Raising a lower bound with dressed operators: two C–C π bonds and one C–H σ bond of cycloheptatriene with its C6–H13 bond stretched to 1.95 Å

Cycloheptatriene (C₇H₈, SMILES C1=CC=CC=CC1, with its heavy atoms numbered from the left), with its C6–H13 bond stretched from 1.08 to 1.95 Å. Bond lengths in Å: C1–C2, C5–C6 1.34. We keep 6 electrons in 6 atom-centred combinations of RHF/6-31G orbitals, and freeze the other 44. They are 1 = sp(C6→H13), 2 = s(H13), 3 = p(C5), 4 = p(C6), 5 = p(C1), 6 = p(C2).

Let a_p and b_p remove an up and a down electron from orbital p, and E_pq = a_p†a_q + b_p†b_q. Then H = Σ h_pq E_pq + ½ Σ (pq|rs) (E_pq E_rs − δ_qr E_ps) is defined by these rounded integrals, with h_pq = h_qp and (pq|rs) = (qp|rs) = (rs|pq). Any others are set to zero. That can drop small repulsion integrals, apart from their mean field, which we add to h. With that and the rounding, this H is only a model of the active space. Energies are in millihartree.
h11 = −1893, h22 = −1453, h33 = −1500, h44 = −1795, h55 = −1390, h66 = −1302, h12 = −104, h13 = −4, h14 = −16, h15 = 16, h16 = 6, h23 = 2, h24 = −11, h25 = 1, h26 = −6, h34 = −146, h35 = −24, h36 = 27, h45 = −38, h46 = −21, h56 = −160
(11|11) = 670, (11|22) = 326, (11|33) = 303, (11|44) = 552, (11|55) = 205, (11|66) = 163, (22|22) = 642, (22|33) = 182, (22|44) = 258, (22|55) = 141, (22|66) = 115, (33|33) = 593, (33|44) = 326, (33|55) = 178, (33|66) = 182, (44|44) = 603, (44|55) = 225, (44|66) = 178, (55|55) = 597, (55|66) = 326, (66|66) = 591
(12|12) = 9, (13|13) = 2, (14|14) = 46, (34|34) = 5, (56|56) = 6
(11|12) = −16, (11|14) = 2, (11|15) = 4, (11|16) = 3, (11|25) = −2, (11|34) = −14, (11|35) = 5, (11|45) = −8, (11|46) = 4, (22|12) = −8, (22|14) = 3, (22|23) = 2, (22|34) = −2, (22|35) = 2, (22|45) = −2, (22|46) = 2, (33|12) = −8, (33|15) = 3, (33|34) = −11, (33|35) = 5, (33|46) = −2, (44|12) = −20, (44|14) = 3, (44|15) = 4, (44|25) = −2, (44|34) = −12, (44|35) = 5, (44|36) = 2, (44|45) = −7, (44|46) = 5, (55|12) = −3, (55|13) = −2, (55|14) = 5, (55|15) = −3, (55|16) = −2, (55|24) = 3, (55|25) = −2, (55|35) = 5, (55|36) = 2, (55|45) = −8, (55|46) = 6, (55|56) = −13, (66|12) = −3, (66|14) = 2, (66|15) = −2, (66|24) = 2, (66|46) = 5, (66|56) = −12
(13|14) = −4, (14|15) = −2

E₀ is the lowest energy of this finite-basis H for 6 electrons with total spin 0. ⟨H⟩ is linear in the moments γ_pq = ⟨E_pq⟩ and Γ(pq|rs) = ⟨E_pq E_rs⟩ − δ_qr γ_ps, the spin-free one- and two-electron reduced density matrices (RDMs). As H is real, we can take the state to be real, with γ_pq = γ_qp and Γ(pq|rs) = Γ(rs|pq) = Γ(qp|sr). Minimizing ⟨H⟩ over all values of the moments that meet a chosen set of necessary conditions is a semidefinite program, and gives a lower bound (the variational 2-RDM method, or bootstrap).

Our operators are the excitations E_pq, the triplet excitations M_pq = √6 b_p†a_q, the singlet pairs S_pq = b_q a_p + b_p a_q, the triplet pairs T_pq = √6 a_q a_p, the hole pairs S† and T†, and c_p = √2 a_p and c†. The square roots only clear fractions. Averaging a state over all directions of its spin leaves γ and Γ unchanged, so we always do so, for trial states too. Then γ and Γ determine the averages of our operators' products. Normal ordering gives
⟨M_pq†M_rs⟩ = 3δ_pr γ_qs − Γ(qp|rs) − 2Γ(qs|rp)
⟨S_pq†S_rs⟩ = Γ(pr|qs) + Γ(ps|qr)
⟨T_pq†T_rs⟩ = Γ(pr|qs) − Γ(ps|qr)
For holes, add 2δ_pq w_rs + 2δ_rs w_pq − δ_ps w_rq − δ_rq w_ps to each Γ(pq|rs), where w = δ − γ.

The N-representability conditions that we impose are:
- Sum rules, two for the number of electrons and one for the total spin: Σ γ_pp = 6, Σ_r Γ(pq|rr) = 5γ_pq and Σ_r Γ(pr|rq) = −γ_pq.
- Box bounds: 0 ≤ γ_pp ≤ 2, 0 ≤ Γ(pp|qq) ≤ 4, and any other γ is within ±1 and Γ within ±2.
- ⟨A†A⟩ ≥ 0 for each single operator A above.
- The square O†O has ⟨O†O⟩ ≥ 0 for every real combination O of the operators in a chosen basis, so that their moment matrix ⟨A†B⟩ is positive semidefinite. It has a block for each type of operator, and the constant 1 counts as type E. Complete blocks give the P (S, T), Q (S†, T†) and G (E, M) conditions.

This H is small enough to diagonalize, so we do that first. To make a trial state, we take the main kets of the exact lowest state, and optimize and round their amplitudes. This trial state, which we don't normalize, gives an upper bound. In its kets, pq creates the singlet pair a_p†b_q† + a_q†b_p†, and pp creates a_p†b_p†.
ψ = 50|12 34 56⟩ + 36|12 34 66⟩ + 35|12 33 56⟩ + 32|12 34 55⟩ + 31|12 44 56⟩ + 31|22 34 56⟩ + 26|11 34 56⟩ + 25|12 33 55⟩ + 24|12 33 66⟩ + 24|12 44 66⟩ + 24|22 44 56⟩ + 22|11 33 56⟩ + 22|22 34 66⟩ + 21|22 34 55⟩ + 19|11 34 66⟩ + 19|12 44 55⟩ + 19|22 33 56⟩ + 18|22 44 66⟩ + 17|11 34 55⟩ + 15|11 33 55⟩ + 15|11 33 66⟩ + 15|11 44 56⟩ + 15|22 44 55⟩ + 14|22 33 55⟩ + 13|22 33 66⟩ + 12|11 44 66⟩ + 9|11 44 55⟩ − 7|12 36 55⟩ + 6|12 33 45⟩ − 6|12 36 44⟩ + 6|12 45 66⟩ − 6|12 46 55⟩ + 5|12 33 46⟩ − 5|12 35 44⟩ + 5|12 35 66⟩ − 5|22 35 44⟩ − 5|22 36 44⟩ + 4|11 35 66⟩ − 4|11 36 55⟩ + 4|14 23 56⟩ + 4|22 33 45⟩ − 4|22 46 55⟩ + 3|11 45 66⟩ − 3|11 46 55⟩ + 3|14 23 66⟩ + 3|22 33 46⟩ − 3|22 36 55⟩ + 3|22 45 66⟩ + 2|11 25 34⟩ + 2|11 26 34⟩ + 2|11 33 45⟩ − 2|11 36 44⟩
Its energy is U ≈ −6342.619, and its correlation energy, counted from the determinant of its most occupied natural orbitals, is 92. The orbitals hold 0.96, 1.04, 1.03, 0.97, 0.98 and 1.02 electrons. By the gap we mean U minus the lower bound, and by a gain or loss a rise or fall of the lower bound. We also solve with complete blocks beforehand, and use that bound and E₀ to judge our progress and decide when to stop.

We start with these operators in the basis:
Complete blocks: E, S, T†
The bound is then −6362.91.

The solver's cost grows with the size of the moment matrix, so here we add dressed operators: fixed combinations of up to 5 terms, each of which takes only one row. To find candidates, we take the matrix that each block would have if it were complete, as 1 − θ times its value at the minimizer plus θ times its value in ψ. We search it for small submatrices with a negative eigenvalue, and round the lowest eigenvectors of the most promising. There are three ways to use each: imposing only its own square, adding it to the basis as one operator, so that it can mix with the others in its block, and adding each of its terms separately. Each way includes the one before. At each step we try each candidate as one operator, and keep the one that gains most. Afterwards we compare the three ways for the winner and a random sample of the others. Choices are made before rounding, and ties or very near ties are broken arbitrarily. Gains, losses and computed bounds follow from the rounded gaps, so a very small gain or loss shows as zero. Moments, matrix entries, weights and other diagnostics are each rounded from unrounded values, so they can disagree in the last digits, or show as zero when small. Numbers are computed in floating point unless they are called proved. Proved bounds are rounded outwards, and the windows between them come from the printed numbers, as do percentages. By the minimizer we mean the optimal moments, taken near their analytic centre if they aren't unique.

The dual solution is a certificate: it writes ⟨H⟩ as the bound plus nonnegative terms, such as weighted squares. A term's slack is its value in ψ, so the slacks add up to the gap and show where the bound, or ψ, falls short. In a tight certificate, an operator's square can therefore have a large weight only if the operator nearly annihilates ψ. A certificate's split into squares isn't unique, so squares that we quote in different places can come from different splits. If a square averages to −v at the minimizer, forcing it up to zero should raise the bound by about kv²/2, where k is its stiffness. A new operator often gains more than that, since it allows other squares too. One extra solve gives the stiffness of every square: 1/k = gᵀ(∇²Φ)⁻¹g, where g is the gradient of that average with respect to the independent moments, and Φ = −μ Σ log det is the interior-point solver's barrier, summed over the blocks and scalar inequalities, at the central path's point with μ = gap/200.

Step 1. The gap is 20.29. We try 10 candidates, and show 5.
Terms with most slack, taking at most one from each block: the square of E33 + 0.92 E44 + 0.8 E66 − 3.97 + … with weight 160 has 4.1; the square of T56† − 0.4 T12† + 0.31 T34† − 0.27 T24† + … with weight 29 has 1.5.
The off-diagonal moments that lower the minimizer's energy most, relative to ψ, are Γ(14|41) = −0.58 (−0.50 in ψ; coefficient 46 in ⟨H⟩, counting every term with this moment), γ45 = 0.18 (0.15 in ψ; coefficient −76 in ⟨H⟩), γ36 = −0.18 (−0.15 in ψ; coefficient 54 in ⟨H⟩) and γ15 = −0.07 (−0.01 in ψ; coefficient 32 in ⟨H⟩).
The minimizer has γ22 = 1.065 (1.044 in ψ), Γ(12|22) = 0.454 (0.472 in ψ; coefficient −16 in ⟨H⟩), γ11 = 0.97, γ12 = 0.860, Γ(11|22) = 0.79, Γ(12|21) = 0.69 and Γ(22|22) = 0.318. For O = S22† + 0.5 S12†,
⟨O†O⟩ = [4 − 4γ22 + 2Γ(22|22)] + 0.25[2 − γ11 − γ22 + Γ(11|22) + Γ(12|21)] + [2Γ(12|22) − 2γ12] = 0.376 + 0.361 − 0.812 = −0.075, against 0.0081 in ψ.
θ | O | ⟨O†O⟩ | in ψ | k | kv²/2 | gain from its square | as one operator | as separate terms
0 | S22† + 0.9 S12† + 0.7 S11† − 0.6 S66† − 0.4 S56† | −0.50 | 0.022 | 2.5 | 0.31 | 0.07 | 0.07 | 2.38
0 | S12† + S22† + 0.8 S11† | −0.38 | 0.008 | 36 | 2.6 | 2.16 | 2.16 | 2.35
0.7 | S12† + S22† + 0.7 S11† − 0.5 S66† − 0.4 S56† | −0.51 | 0.012 | 2.8 | 0.36 | 0.12 | 0.12 | 2.38
0.7 | S12† + 0.9 S22† + 0.8 S11† | −0.35 | 0.002 | 44 | 2.7 | 2.18 | 2.18 | 2.35
0 | S22† + 0.5 S12† | −0.075 | 0.0081 | 760 | 2.1 | 1.91 | 1.91 | 2.17
We keep S12† + 0.9 S22† + 0.8 S11†. The operator S12† + S11† puts an electron into the bonding combination of s(H13) and sp(C6→H13), φ2 + φ1 (where φ_p is orbital p), which already holds 1.87 electrons. So its square averages to only 0.19 in ψ, against 1.5 for S12† alone.

Step 2. The gap is 18.11. We try 11 candidates, and show 5.
The minimizer has Γ(56|65) = 0.690 (0.64 in ψ; coefficient 6 in ⟨H⟩), Γ(45|66) = 0.19 (0.15 in ψ; coefficient 0 in ⟨H⟩), Γ(44|66) = 0.98, Γ(46|64) = −0.58, Γ(46|65) = −0.10 and Γ(55|66) = 0.690. For O = T56 − 0.2 T46,
⟨O†O⟩ = [Γ(55|66) − Γ(56|65)] + 0.04[Γ(44|66) − Γ(46|64)] − 0.4[Γ(45|66) − Γ(46|65)] = 0.000 + 0.062 − 0.116 = −0.054, against 0.0070 in ψ.
θ | O | ⟨O†O⟩ | in ψ | k | kv²/2 | gain from its square | as one operator | as separate terms
0 | M56 − 0.7 M55 + 0.2 M53 | −0.12 | 0.014 | 340 | 2.4 | 1.79 | 1.79 | 1.85
0.7 | M56 − 0.7 M55 + 0.1 M53 | −0.11 | 0.006 | 350 | 2.1 | 1.57 | 1.57 | 1.85
0 | S22† − S56† − 0.8 S66† − 0.7 S55† + 0.5 S12† | −0.38 | 0.015 | 1.3 | 0.09 | 0.01 | 0.01 | 1.73
0 | S34† + 0.8 S33† + 0.7 S44† | −0.13 | 0.008 | 80 | 0.68 | 0.59 | 0.69 | 0.75
0 | T56 − 0.2 T46 | −0.054 | 0.0070 | 1100 | 1.6 | 1.00 | 1.00 | 1.03
We keep M56 − 0.7 M55 + 0.2 M53. The operator M55 − M56 takes an electron from the antibonding combination of p(C1) and p(C2), φ5 − φ6, which holds only 0.08 electrons. So its square averages to only 0.19 in ψ, against 2.0 for M55 alone.

Step 3. The gap is 16.32. We try 13 candidates, and show 5.
The minimizer has Γ(34|34) = 0.26 (0.31 in ψ; coefficient 5 in ⟨H⟩) and Γ(33|34) = 0.462 (0.481 in ψ; coefficient −22 in ⟨H⟩). For A = S34†, B = S33† and C = S44†,
⟨A†A⟩ = 2 − γ33 − γ44 + Γ(33|44) + Γ(34|43) = 1.39
⟨A†B⟩ = −2γ34 + 2Γ(33|34) = −0.881, ⟨B†B⟩ = 4 − 4γ33 + 2Γ(33|33) = 0.54
⟨A†C⟩ = −2γ34 + 2Γ(34|44) = −0.98, ⟨B†C⟩ = 2Γ(34|34) = 0.51, ⟨C†C⟩ = 4 − 4γ44 + 2Γ(44|44) = 0.70
So O = A + 0.9B + 0.7C has ⟨O†O⟩ = −0.14, against 0.022 in ψ.
θ | O | ⟨O†O⟩ | in ψ | k | kv²/2 | gain from its square | as one operator | as separate terms
0 | M44 − 0.9 M43 + 0.7 M34 + 0.4 M21 | −0.31 | 0.12 | 45 | 2.2 | 1.78 | 2.56 | 3.47
0 | M12 + M43 − M44 − 0.7 M34 + 0.5 M22 | −0.64 | 0.12 | 10 | 2.0 | 1.79 | 2.12 | 3.44
0 | S34† + 0.9 S33† + 0.7 S44† | −0.14 | 0.022 | 62 | 0.61 | 0.55 | 0.65 | 0.70
0.7 | S22† − S66† − 0.7 S56† + 0.5 S12† − 0.1 S46† | −0.18 | 0.016 | 2.2 | 0.04 | 0.01 | 0.01 | 0.19
0 | T34 − 0.2 T36 | −0.017 | 0.015 | 540 | 0.08 | 0.07 | 0.07 | 0.07
We keep M44 − 0.9 M43 + 0.7 M34 + 0.4 M21. The operator M34 + M44 puts an electron into the bonding combination of p(C5) and p(C6), φ3 + φ4, which already holds 1.92 electrons. So its square averages to only 0.29 in ψ, against 0.90 for M34 alone.

Step 4. The gap is 13.76. We try 13 candidates, and show 6.
Slack in each block or other part of the certificate, leaving out any that rounds to zero: E 7.6, M 1.8, S 2.2, S† 0.1, T† 2.1.
Terms with most slack: the square of E11 − 0.98 E66 − 0.71 E55 + 0.71 E44 + … with weight 64 has 1.6; the square of M44 − 0.9 M43 + 0.7 M34 + 0.4 M21 + … with weight 12 has 1.4; the square of T56† − 0.41 T12† + 0.33 T34† − 0.15 T45† + … with weight 46 has 1.4.
θ | O | ⟨O†O⟩ | in ψ | k | kv²/2 | gain from its square | as one operator | as separate terms
0 | M56 − 0.9 M21 + 0.8 M22 − 0.7 M55 + 0.6 M12 | −0.33 | 0.056 | 4.5 | 0.25 | 0.18 | 0.25 | 1.26
0.7 | M56 − 0.9 M21 − 0.7 M55 + 0.5 M22 + 0.1 M53 | −0.23 | 0.020 | 11 | 0.29 | 0.19 | 0.22 | 1.12
0.7 | M21 − 0.8 M56 + 0.6 M55 − 0.54 M22 | −0.18 | 0.036 | 13 | 0.21 | 0.15 | 0.23 | 1.12
0 | M34 − M43 + 0.8 M44 − 0.5 M33 + 0.2 M55 | −0.15 | 0.12 | 38 | 0.43 | 0.34 | 1.23 | 1.55
0.7 | S22† + S34† + 0.9 S33† + 0.6 S44† + 0.5 S12† | −0.34 | 0.017 | 4.6 | 0.27 | 0.24 | 0.27 | 0.66
0.7 | S22† + 0.8 S33† + 0.5 S12† + 0.5 S34† | −0.18 | 0.022 | 12 | 0.19 | 0.18 | 0.23 | 0.32
We keep M34 − M43 + 0.8 M44 − 0.5 M33 + 0.2 M55. The operator M33 + M43 puts an electron into the bonding combination of p(C5) and p(C6), φ3 + φ4, which already holds 1.92 electrons. So its square averages to only 0.21 in ψ, against 2.0 for M33 alone.

Step 5. The gap is 12.53. We try 11 candidates, and show 5.
The minimizer has Γ(12|34) = 0.94 (0.87 in ψ; coefficient 0 in ⟨H⟩) and Γ(14|32) = −0.384 (−0.410 in ψ; coefficient 0 in ⟨H⟩). For A = M21, B = M34, C = M11 and D = M44,
⟨A†A⟩ = 3γ11 − 2Γ(11|22) − Γ(12|21) = 0.669
⟨A†B⟩ = −Γ(12|34) − 2Γ(14|32) = −0.167, ⟨B†B⟩ = 3γ44 − 2Γ(33|44) − Γ(34|43) = 0.87
⟨A†C⟩ = −3Γ(11|12) = −1.210, ⟨B†C⟩ = −Γ(11|34) − 2Γ(13|41) = 0.015, ⟨C†C⟩ = 3γ11 − 3Γ(11|11) = 2.20
⟨A†D⟩ = −Γ(12|44) − 2Γ(14|42) = 0.016, ⟨B†D⟩ = −3Γ(34|44) = −1.29, ⟨C†D⟩ = −Γ(11|44) − 2Γ(14|41) = 0.24, ⟨D†D⟩ = 3γ44 − 3Γ(44|44) = 2.01
So O = A + 0.7B + 0.5C + 0.4D has ⟨O†O⟩ = −0.080, against 0.026 in ψ.
θ | O | ⟨O†O⟩ | in ψ | k | kv²/2 | gain from its square | as one operator | as separate terms
0 | M21 + 0.9 M34 + 0.5 M11 + 0.5 M44 + 0.2 M54 | −0.15 | 0.036 | 29 | 0.33 | 0.24 | 0.27 | 0.58
0 | M21 + 0.7 M34 + 0.5 M11 + 0.4 M44 | −0.080 | 0.026 | 48 | 0.15 | 0.11 | 0.13 | 0.37
0 | S22† + 0.9 S33† + 0.5 S12† + 0.5 S34† | −0.19 | 0.037 | 10 | 0.18 | 0.17 | 0.25 | 0.30
0.7 | S22† + 0.7 S33† + 0.7 S34† + 0.5 S12† + 0.4 S44† | −0.22 | 0.017 | 9.2 | 0.22 | 0.21 | 0.32 | 0.42
0 | T56 − 0.2 T46 + 0.05 T16 | −0.0020 | 0.011 | 1600 | <0.01 | 0.00 | 0.00 | 0.01
We keep S22† + 0.7 S33† + 0.7 S34† + 0.5 S12† + 0.4 S44†. The operator S44† + S34† puts an electron into the bonding combination of p(C6) and p(C5), φ4 + φ3, which already holds 1.92 electrons. So its square averages to only 0.12 in ψ, against 0.72 for S44† alone.

Step 6. The gap is 12.21. We try 12 candidates, and show 4.
Off the diagonal, the energy is lowered most by γ45 = 0.20 (0.15 in ψ; coefficient −76 in ⟨H⟩), Γ(14|41) = −0.57 (−0.50 in ψ; coefficient 46 in ⟨H⟩), γ36 = −0.19 (−0.15 in ψ; coefficient 54 in ⟨H⟩) and γ15 = −0.08 (−0.01 in ψ; coefficient 32 in ⟨H⟩).
The minimizer has Γ(56|66) = 0.468 (0.480 in ψ; coefficient −24 in ⟨H⟩) and γ66 = 1.029 (1.024 in ψ). For A = S66†, B = S56† and C = S46†,
⟨A†A⟩ = 4 − 4γ66 + 2Γ(66|66) = 0.583
⟨A†B⟩ = −2γ56 + 2Γ(56|66) = −0.886, ⟨B†B⟩ = 2 − γ55 − γ66 + Γ(55|66) + Γ(56|65) = 1.328
⟨A†C⟩ = −2γ46 + 2Γ(46|66) = −0.017, ⟨B†C⟩ = −γ45 + Γ(45|66) + Γ(46|65) = −0.11, ⟨C†C⟩ = 2 − γ44 − γ66 + Γ(44|66) + Γ(46|64) = 0.46
So O = A + 0.7B + 0.2C has ⟨O†O⟩ = −0.026, against 0.0076 in ψ.
θ | O | ⟨O†O⟩ | in ψ | k | kv²/2 | gain from its square | as one operator | as separate terms
0 | M12 + 0.8 M43 + 0.6 M22 + 0.5 M33 | −0.16 | 0.038 | 20 | 0.26 | 0.20 | 0.24 | 0.50
0 | M65 − 0.7 M66 − 0.2 M63 | −0.034 | 0.013 | 340 | 0.20 | 0.23 | 0.54 | 0.65
0 | S56† + 0.8 S66† − 0.7 S11† + 0.6 S55† − 0.4 S12† | −0.12 | 0.014 | 3.9 | 0.03 | 0.01 | 0.02 | 0.46
0 | S66† + 0.7 S56† + 0.2 S46† | −0.026 | 0.0076 | 720 | 0.24 | 0.22 | 0.23 | 0.24
We keep M65 − 0.7 M66 − 0.2 M63. To see why M65 and M66 go together, note that M65|12 34 55⟩ = M66|12 34 56⟩. These kets have amplitudes 32 and 50 in ψ, so they cancel in M65 − 0.64 M66. Its square averages to 0.042 in ψ, against 0.92 for M65 alone.

Step 7. The gap is 11.67. We try 13 candidates, and show 5.
The minimizer has Γ(55|56) = 0.430 (0.444 in ψ; coefficient −26 in ⟨H⟩) and Γ(56|56) = 0.297 (0.315 in ψ; coefficient 6 in ⟨H⟩). For A = S56†, B = S55† and C = S66†,
⟨A†A⟩ = 2 − γ55 − γ66 + Γ(55|66) + Γ(56|65) = 1.332
⟨A†B⟩ = −2γ56 + 2Γ(55|56) = −0.957, ⟨B†B⟩ = 4 − 4γ55 + 2Γ(55|55) = 0.707
⟨A†C⟩ = −2γ56 + 2Γ(56|66) = −0.873, ⟨B†C⟩ = 2Γ(56|56) = 0.595, ⟨C†C⟩ = 4 − 4γ66 + 2Γ(66|66) = 0.593
So O = A + 0.73B + 0.7C has ⟨O†O⟩ = −0.012, against 0.0044 in ψ.
θ | O | ⟨O†O⟩ | in ψ | k | kv²/2 | gain from its square | as one operator | as separate terms
0 | M21 + 0.9 M34 + 0.5 M11 + 0.5 M44 + 0.2 M54 | −0.17 | 0.036 | 27 | 0.39 | 0.23 | 0.24 | 0.53
0 | M56 − 0.9 M65 + 0.7 M66 − 0.6 M55 + 0.3 M13 | −0.10 | 0.15 | 19 | 0.10 | 0.06 | 0.25 | 0.50
0.7 | S33† + S66† + 0.6 S34† + 0.6 S56† − 0.4 S36† | −0.10 | 0.011 | 12 | 0.06 | 0.04 | 0.04 | 0.17
0 | S56† + 0.73 S55† + 0.7 S66† | −0.012 | 0.0044 | 830 | 0.06 | 0.08 | 0.09 | 0.10
0 | T12 + 0.1 T23 − 0.1 T24 − 0.09 T25 | −0.0043 | 0.018 | 460 | <0.01 | 0.00 | 0.00 | 0.00
We keep M56 − 0.9 M65 + 0.7 M66 − 0.6 M55 + 0.3 M13. Note that M56|12 34 66⟩ = M55|12 34 56⟩. These kets have amplitudes 36 and 50 in ψ, so they cancel in M56 − 0.72 M55. Its square averages to 0.029 in ψ, against 1.1 for M56 alone.

Step 8. The gap is 11.42. We try 13 candidates, and show 5.
The minimizer has Γ(12|34) = 0.94 (0.87 in ψ; coefficient 0 in ⟨H⟩) and Γ(14|32) = −0.385 (−0.410 in ψ; coefficient 0 in ⟨H⟩). For A = M12, B = M43, C = M22 and D = M33,
⟨A†A⟩ = 3γ22 − 2Γ(11|22) − Γ(12|21) = 0.91
⟨A†B⟩ = −Γ(12|34) − 2Γ(14|32) = −0.165, ⟨B†B⟩ = 3γ33 − 2Γ(33|44) − Γ(34|43) = 1.08
⟨A†C⟩ = −3Γ(12|22) = −1.403, ⟨B†C⟩ = −Γ(22|34) − 2Γ(23|42) = −0.02, ⟨C†C⟩ = 3γ22 − 3Γ(22|22) = 2.21
⟨A†D⟩ = −Γ(12|33) − 2Γ(13|32) = −0.04, ⟨B†D⟩ = −3Γ(33|34) = −1.43, ⟨C†D⟩ = −Γ(22|33) − 2Γ(23|32) = 0.15, ⟨D†D⟩ = 3γ33 − 3Γ(33|33) = 2.03
So O = A + 0.8B + 0.6C + 0.5D has ⟨O†O⟩ = −0.16, against 0.038 in ψ.
θ | O | ⟨O†O⟩ | in ψ | k | kv²/2 | gain from its square | as one operator | as separate terms
0 | M12 + 0.8 M43 + 0.6 M22 + 0.5 M33 | −0.16 | 0.038 | 19 | 0.24 | 0.15 | 0.23 | 0.48
0 | M12 + 0.9 M43 + 0.6 M22 − 0.6 M44 + 0.2 M45 | −0.19 | 0.043 | 24 | 0.43 | 0.33 | 0.36 | 0.75
0.7 | M12 + 0.7 M43 + 0.6 M22 + 0.5 M33 | −0.13 | 0.030 | 23 | 0.19 | 0.14 | 0.27 | 0.48
0 | M22 + 0.9 M12 − 0.8 M21 + 0.6 M45 − 0.5 M46 | −0.11 | 0.091 | 19 | 0.11 | 0.09 | 0.32 | 0.60
0.7 | S55† + 0.9 S33† + 0.7 S56† + 0.6 S34† | −0.063 | 0.012 | 11 | 0.02 | 0.02 | 0.02 | 0.11
We keep M12 + 0.9 M43 + 0.6 M22 − 0.6 M44 + 0.2 M45. Note that M43|12 33 56⟩ = M44|12 34 56⟩. These kets have amplitudes 35 and 50 in ψ, so they cancel in M43 − 0.7 M44. Its square averages to 0.044 in ψ, against 1.1 for M43 alone.

Step 9. The gap is 11.06. We try 12 candidates, and show 6.
The minimizer has Γ(45|56) = 0.20 (0.15 in ψ; coefficient 0 in ⟨H⟩) and Γ(45|66) = 0.19 (0.15 in ψ; coefficient 0 in ⟨H⟩). For A = T56, B = T45, C = T46 and D = T15,
⟨A†A⟩ = Γ(55|66) − Γ(56|65) = 0.0518
⟨A†B⟩ = Γ(45|56) − Γ(46|55) = 0.261, ⟨B†B⟩ = Γ(44|55) − Γ(45|54) = 1.29
⟨A†C⟩ = Γ(45|66) − Γ(46|65) = 0.290, ⟨B†C⟩ = Γ(44|56) − Γ(45|64) = 1.32, ⟨C†C⟩ = Γ(44|66) − Γ(46|64) = 1.54
⟨A†D⟩ = Γ(15|56) − Γ(16|55) = −0.061, ⟨B†D⟩ = Γ(14|55) − Γ(15|54) = 0.10, ⟨C†D⟩ = Γ(14|56) − Γ(16|54) = 0.01, ⟨D†D⟩ = Γ(11|55) − Γ(15|51) = 1.36
So O = A − 0.1B − 0.1C + 0.05D has ⟨O†O⟩ = −0.0075, against 0.011 in ψ.
θ | O | ⟨O†O⟩ | in ψ | k | kv²/2 | gain from its square | as one operator | as separate terms
0 | M56 − 0.8 M34 − 0.8 M55 − 0.6 M44 + 0.1 M41 | −0.058 | 0.058 | 26 | 0.04 | 0.05 | 0.19 | 0.48
0.7 | M34 + 0.9 M21 − 0.6 M33 − 0.46 M22 − 0.14 M35 | −0.10 | 0.016 | 32 | 0.16 | 0.13 | 0.16 | 0.57
0 | S22† − 0.8 S33† − 0.6 S34† + 0.5 S12† + 0.1 S45† | −0.078 | 0.020 | 44 | 0.13 | 0.10 | 0.15 | 0.23
0.7 | S22† − 0.8 S33† + 0.55 S12† − 0.54 S34† + 0.1 S45† | −0.080 | 0.011 | 49 | 0.16 | 0.13 | 0.16 | 0.23
0 | S11† + 0.8 S44† + 0.6 S12† + 0.6 S34† | −0.057 | 0.025 | 34 | 0.06 | 0.04 | 0.06 | 0.22
0 | T56 − 0.1 T45 − 0.1 T46 + 0.05 T15 | −0.0075 | 0.011 | 2200 | 0.06 | 0.06 | 0.06 | 0.06
We keep M56 − 0.8 M34 − 0.8 M55 − 0.6 M44 + 0.1 M41. Note that M34|12 44 56⟩ = −M44|12 34 56⟩. These kets have amplitudes 31 and 50 in ψ, so they cancel in M34 + 0.62 M44. Its square averages to 0.050 in ψ, against 0.90 for M34 alone.

Step 10. The gap is 10.87. We try 13 candidates, and show 4.
The minimizer has Γ(55|56) = 0.433 (0.444 in ψ; coefficient −26 in ⟨H⟩) and γ45 = 0.19 (0.15 in ψ; coefficient −76 in ⟨H⟩). For A = M56, B = M55 and C = M54,
⟨A†A⟩ = 3γ66 − 2Γ(55|66) − Γ(56|65) = 1.0636
⟨A†B⟩ = 3γ56 − 3Γ(55|56) = 1.4392, ⟨B†B⟩ = 3γ55 − 3Γ(55|55) = 2.022
⟨A†C⟩ = 3γ46 − Γ(45|56) − 2Γ(46|55) = −0.058, ⟨B†C⟩ = 3γ45 − 3Γ(45|55) = 0.281, ⟨C†C⟩ = 3γ44 − 2Γ(44|55) − Γ(45|54) = 1.48
So O = A − 0.73B + 0.2C has ⟨O†O⟩ = −0.0062, against 0.018 in ψ.
θ | O | ⟨O†O⟩ | in ψ | k | kv²/2 | gain from its square | as one operator | as separate terms
0 | M34 + 0.9 M21 − 0.6 M33 + 0.4 M11 − 0.2 M35 | −0.067 | 0.034 | 41 | 0.09 | 0.07 | 0.14 | 0.50
0 | M56 − 0.73 M55 + 0.2 M54 | −0.0062 | 0.018 | 1100 | 0.02 | 0.03 | 0.27 | 0.32
0.7 | S22† − 0.8 S56† − 0.6 S55† − 0.6 S66† + 0.55 S12† | −0.12 | 0.010 | 2.4 | 0.02 | 0.01 | 0.02 | 0.14
0 | S34† − 0.9 S22† + 0.8 S11† + 0.8 S33† + 0.6 S44† | −0.16 | 0.025 | 8.3 | 0.11 | 0.07 | 0.10 | 0.27
We keep M56 − 0.73 M55 + 0.2 M54.

Step 11. The gap is 10.60. We try 9 candidates, and show 6.
The minimizer has Γ(34|63) = −0.22 (−0.16 in ψ; coefficient 0 in ⟨H⟩) and Γ(34|45) = 0.20 (0.15 in ψ; coefficient 0 in ⟨H⟩). For A = T34, B = T36 and C = T45,
⟨A†A⟩ = Γ(33|44) − Γ(34|43) = 0.048
⟨A†B⟩ = Γ(33|46) − Γ(34|63) = 0.291, ⟨B†B⟩ = Γ(33|66) − Γ(36|63) = 1.48
⟨A†C⟩ = Γ(34|45) − Γ(35|44) = 0.271, ⟨B†C⟩ = Γ(34|65) − Γ(35|64) = 1.28, ⟨C†C⟩ = Γ(44|55) − Γ(45|54) = 1.30
So O = A − 0.1B − 0.1C has ⟨O†O⟩ = −0.011, against 0.011 in ψ.
θ | O | ⟨O†O⟩ | in ψ | k | kv²/2 | gain from its square | as one operator | as separate terms
0 | M34 + 0.9 M21 − 0.6 M33 + 0.5 M11 − 0.2 M35 | −0.084 | 0.031 | 36 | 0.13 | 0.09 | 0.16 | 0.51
0.7 | M21 + M34 − 0.6 M33 + 0.5 M11 − 0.15 M35 | −0.094 | 0.022 | 32 | 0.14 | 0.10 | 0.20 | 0.51
0 | S22† − 0.8 S33† − 0.6 S34† + 0.5 S12† + 0.2 S45† | −0.10 | 0.022 | 37 | 0.19 | 0.13 | 0.14 | 0.30
0 | S22† + 0.55 S12† − 0.1 S34† | −0.012 | 0.018 | 730 | 0.05 | 0.04 | 0.10 | 0.15
0 | T34 − 0.2 T36 | −0.0090 | 0.015 | 670 | 0.03 | 0.02 | 0.02 | 0.02
0 | T34 − 0.1 T36 − 0.1 T45 | −0.011 | 0.011 | 700 | 0.04 | 0.03 | 0.03 | 0.03
We keep M21 + M34 − 0.6 M33 + 0.5 M11 − 0.15 M35. Note that M21|11 34 56⟩ = −M11|12 34 56⟩. These kets have amplitudes 26 and 50 in ψ, so they cancel in M21 + 0.52 M11. Its square averages to 0.017 in ψ, against 0.67 for M21 alone.

Step 12. The gap is 10.40. We try 10 candidates, and show 4.
θ | O | ⟨O†O⟩ | in ψ | k | kv²/2 | gain from its square | as one operator | as separate terms
0 | M56 − 0.8 M21 − 0.7 M12 + 0.7 M66 − 0.2 M36 | −0.055 | 0.046 | 16 | 0.02 | 0.02 | 0.06 | 0.36
0 | M43 + 0.8 M21 − 0.7 M44 + 0.5 M11 + 0.15 M46 | −0.034 | 0.027 | 190 | 0.11 | 0.08 | 0.18 | 0.53
0 | M65 − 0.8 M34 − 0.7 M43 − 0.7 M66 − 0.1 M46 | −0.038 | 0.036 | 48 | 0.03 | 0.03 | 0.17 | 0.43
0 | S22† + 0.7 S35† + 0.5 S12† + 0.5 S45† − 0.1 S56† | −0.076 | 0.053 | 17 | 0.05 | 0.02 | 0.06 | 0.08
We keep M43 + 0.8 M21 − 0.7 M44 + 0.5 M11 + 0.15 M46.

With 12 dressed operators, the bound is −6352.84 and the gap is 10.22. We stop here to keep the program small. The operators' squares alone would leave a gap of 12.16, and their separate terms (26 operators) would leave 9.09.
For comparison, a greedy search with up to 12 plain operators, which also adds many operators at once and prunes them, picks these, with the gap after each: S12† and S22† → 18.12; M11, M12, M22, M33, M34, M43, M44, M54, M56 and M66 → 12.60.

Completing every block, which gives all of P, Q and G, would leave a gap of 8.16. Adding the T1 and T2 conditions as well, ⟨O†O + OO†⟩ ≥ 0 for every cubic O, would leave 4.36.

The sum-of-squares certificate for the conditions that we chose, rounded to rational numbers and verified in exact arithmetic, proves E₀ ≥ −6352.85. These are some of its main squares:
weight | operator | slack
473 | E66 + 0.71 E55 + 0.5 E33 − 3.03 + … | 0.8
296 | E33 + 0.49 E44 + 0.42 E11 − 2.07 + … | 0.7
215 | E11 + 0.77 E44 − 0.27 E12 − 1.88 + … | 0.9
163 | E55 + 0.35 E65 − 0.33 E56 − 1.1 + … | 0.5
73 | E44 + 0.36 E34 − 0.32 E43 − 0.96 + … | 0.4
37 | S55 − 0.54 S56 − 0.18 S45 − 0.15 S66 + … | 0.2

With the trial state, we have proved −6352.85 ≤ E₀ ≤ −6342.61, a window of 10.24, or 11% of ψ's correlation energy. Our earlier diagonalization gave E₀ ≈ −6346.84, so the lower bound is off by 6.01 and the upper by 4.23.